One electron on the bare nuclei of C₂H₇NO (SMILES NCCO)

The 11 nuclei of C₂H₇NO are fixed by this idealized Z-matrix, in bohr and degrees:
N1
C2 N1 2.8
C3 C2 2.9 N1 110
O4 C3 2.7 C2 109 N1 55
H5 N1 1.95 C2 109 C3 180
H6 N1 1.95 C2 109 C3 65
H7 C2 2.05 N1 108 H5 −60
H8 C2 2.05 N1 110 H5 60
H9 C3 2.05 C2 111 N1 175
H10 C3 2.05 C2 111 N1 −65
H11 O4 1.85 C3 104 C2 −35
One nonrelativistic electron in ℝ³ has H = −½Δ − Σ Zᵢ/rᵢ in atomic units. We enclose the deepest levels of this ion, C₂H₇NO³³⁺.

Bounds are rounded outwards (lower ones down, upper ones up). Percentages come from the printed numbers.

Near a nucleus Z, the other 10 attract by Φ + U₁ + U₂ + …, where the multipole Uₗ has the angular mean square (Mₗrˡ)²/(2l+1), so M₁ is the field. Its 1s level should be near e = −Z²/2 − Φ. Distances are shown rounded, but all sums use them unrounded.
N1: Φ = 6/2.8 + 6/4.67 + 8/5.31 + 2×1/1.95 + 1/3.95 + 1/3.996 + 1/6.46 + 1/5.24 + 1/4.15 ≈ 7.051, so e ≈ −31.551. The fields, 0.77 from C2, 0.28 from O4, 0.28 from C3, 0.26 from H5 and 6 more, combine to M₁ = 1.17; M₂ = 0.285 and M₃ = 0.182.
C2: Φ = 7/2.8 + 6/2.9 + 8/4.56 + 2×1/3.90 + 2×1/2.05 + 2×1/4.11 + 1/4.41 ≈ 8.526, so e ≈ −26.526. The fields, 0.89 from N1, 0.71 from C3, 0.38 from O4, 0.24 from H7 and 6 more, combine to M₁ = 1.09; M₂ = 0.233 and M₃ = 0.240.
C3: Φ = 7/4.67 + 6/2.9 + 8/2.7 + 1/6.36 + 1/5.12 + 1/4.08 + 1/4.06 + 2×1/2.05 + 1/3.62 ≈ 8.627, so e ≈ −26.627. The fields, 1.1 from O4, 0.71 from C2, 0.32 from N1, 0.24 from H9 and 6 more, combine to M₁ = 1.17; M₂ = 0.280 and M₃ = 0.270.
O4: Φ = 7/5.31 + 6/4.56 + 6/2.7 + 1/7.10 + 1/6.01 + 1/5.09 + 1/6.32 + 2×1/3.88 + 1/1.85 ≈ 6.574, so e ≈ −38.574. The fields, 0.82 from C3, 0.29 from H11, 0.29 from C2, 0.25 from N1 and 6 more, combine to M₁ = 1.46; M₂ = 0.333 and M₃ = 0.160.

Cutting space into disjoint balls and their exterior, with Neumann conditions, lowers every level. For a nucleus alone in a ball of radius d, the slopes of hydrogen's regular s and p solutions at Zd give floors, in units of Z²: O (d = 1.1) has its first two levels above −0.501×64 and −0.151×64; N (d = 0.8) has its first two levels above −0.503×49 and −0.181×49; C (d = 0.9) has its first two levels above −0.504×36 and −0.183×36; H (d = 0.6) has no level under −2.557. In O4's ball the others attract by at most Σ Z/(distance − 1.1) ≈ 7/4.21 + 6/3.46 + 6/1.6 + 1/5.997 + 1/4.91 + 1/3.99 + 1/5.22 + 2×1/2.78 + 1/0.75, which rounds up to 10.1. The exterior's potential is harmonic, so it is lowest on some ball's surface. For each ball, here are that attraction, the floors under its first two levels, and the floor under the potential on its surface.
ball | others | first | second | surface
N1 | 9.4 | −34.1 | −18.3 | −18.2
C2 | 12.2 | −30.4 | −18.8 | −18.9
C3 | 12.5 | −30.7 | −19.1 | −19.2
O4 | 10.1 | −42.2 | −19.8 | −17.4
H11 (the worst H) | 13.3 | −15.9 | – | −15.0
So at most 4 levels lie under ρ = −19.8, set by O4's second level, and the ground energy is at least −42.2, against −578 for the united atom.

With that count, Temple's lower bound lies about σ²/(−19.8 − e) under the energy of a trial function with variance σ². A plain 1s has σ² ≈ M₁²/Z² + 9M₂²/2Z⁴ + 45M₃²/Z⁶. The factor 1 + Σ Uₗ(1/(lZ²) + r/((l+1)Z)), over l ≤ L, cancels those multipoles and gains about 9M₁²/4Z⁴ + 15M₂²/2Z⁶ + 525M₃²/8Z⁸.
N1: σ² ≈ 1.17²/49 + 0.285²/534 + 0.182²/2614 ≈ 0.028, and with every remainder bounded it is at most 0.029, costing 0.029/11.8 = 0.0025. Polarizing gains 0.0013 + 5.2×10⁻⁶ + 3.8×10⁻⁷, and leaves σ² ≤ 0.00024, 3.2×10⁻⁵, 1.7×10⁻⁵ for L = 1, 2, 3.
C2: σ² ≈ 1.09²/36 + 0.233²/288 + 0.240²/1037 ≈ 0.033, and with every remainder bounded it is at most 0.034, costing 0.034/6.73 = 0.0051. Polarizing gains 0.0021 + 8.7×10⁻⁶ + 2.3×10⁻⁶, and leaves σ² ≤ 0.00033, 0.00012, 4.7×10⁻⁵ for L = 1, 2, 3.
C3: σ² ≈ 1.17²/36 + 0.280²/288 + 0.270²/1037 ≈ 0.038, and with every remainder bounded it is at most 0.040, costing 0.040/6.83 = 0.0059. Polarizing gains 0.0024 + 1.3×10⁻⁵ + 2.8×10⁻⁶, and leaves σ² ≤ 0.00048, 0.00016, 6.4×10⁻⁵ for L = 1, 2, 3.
O4: σ² ≈ 1.46²/64 + 0.333²/910 + 0.160²/5825 ≈ 0.033, and with every remainder bounded it is at most 0.034, costing 0.034/18.8 = 0.0018. Polarizing gains 0.0012 + 3.2×10⁻⁶ + 1.0×10⁻⁷, and leaves σ² ≤ 0.00018, 1.7×10⁻⁵, 1.2×10⁻⁵ for L = 1, 2, 3.

Lehmann's method treats the 4 functions together: if (H−λ)(H−ρ) is negative on the span of m of them, m levels lie between λ and ρ. Terms between sites are bounded by Cauchy–Schwarz. This and Ritz's upper bounds take 0.5 s of interval arithmetic. The table has each level's enclosure without polarization, its widths before rounding as L grows, and the best enclosure.
level | near | L=0 | widths at L=1, 2, 3 | best | width/Φ
1 | O4 | [−38.5760, −38.5741] | 9×10⁻⁶, 8×10⁻⁷, 5×10⁻⁷ | [−38.5753299, −38.5753293] | 9×10⁻⁶%
2 | N1 | [−31.5533, −31.5508] | 2×10⁻⁵, 3×10⁻⁶, 1×10⁻⁶ | [−31.552103, −31.552101] | 3×10⁻⁵%
3 | C3 | [−26.6324, −26.6265] | 7×10⁻⁵, 2×10⁻⁵, 1×10⁻⁵ | [−26.62902, −26.62900] | 0.0002%
4 | C2 | [−26.5306, −26.5255] | 5×10⁻⁵, 2×10⁻⁵, 8×10⁻⁶ | [−26.527670, −26.527660] | 0.0001%

The C levels spread over at least 0.101, from C3 up to C2. To more digits C3's e is in [−26.6265869, −26.6265868], so level 3 lies between 0.00241 and 0.00244 below it. The balls' −42.2 was 9.4% too low.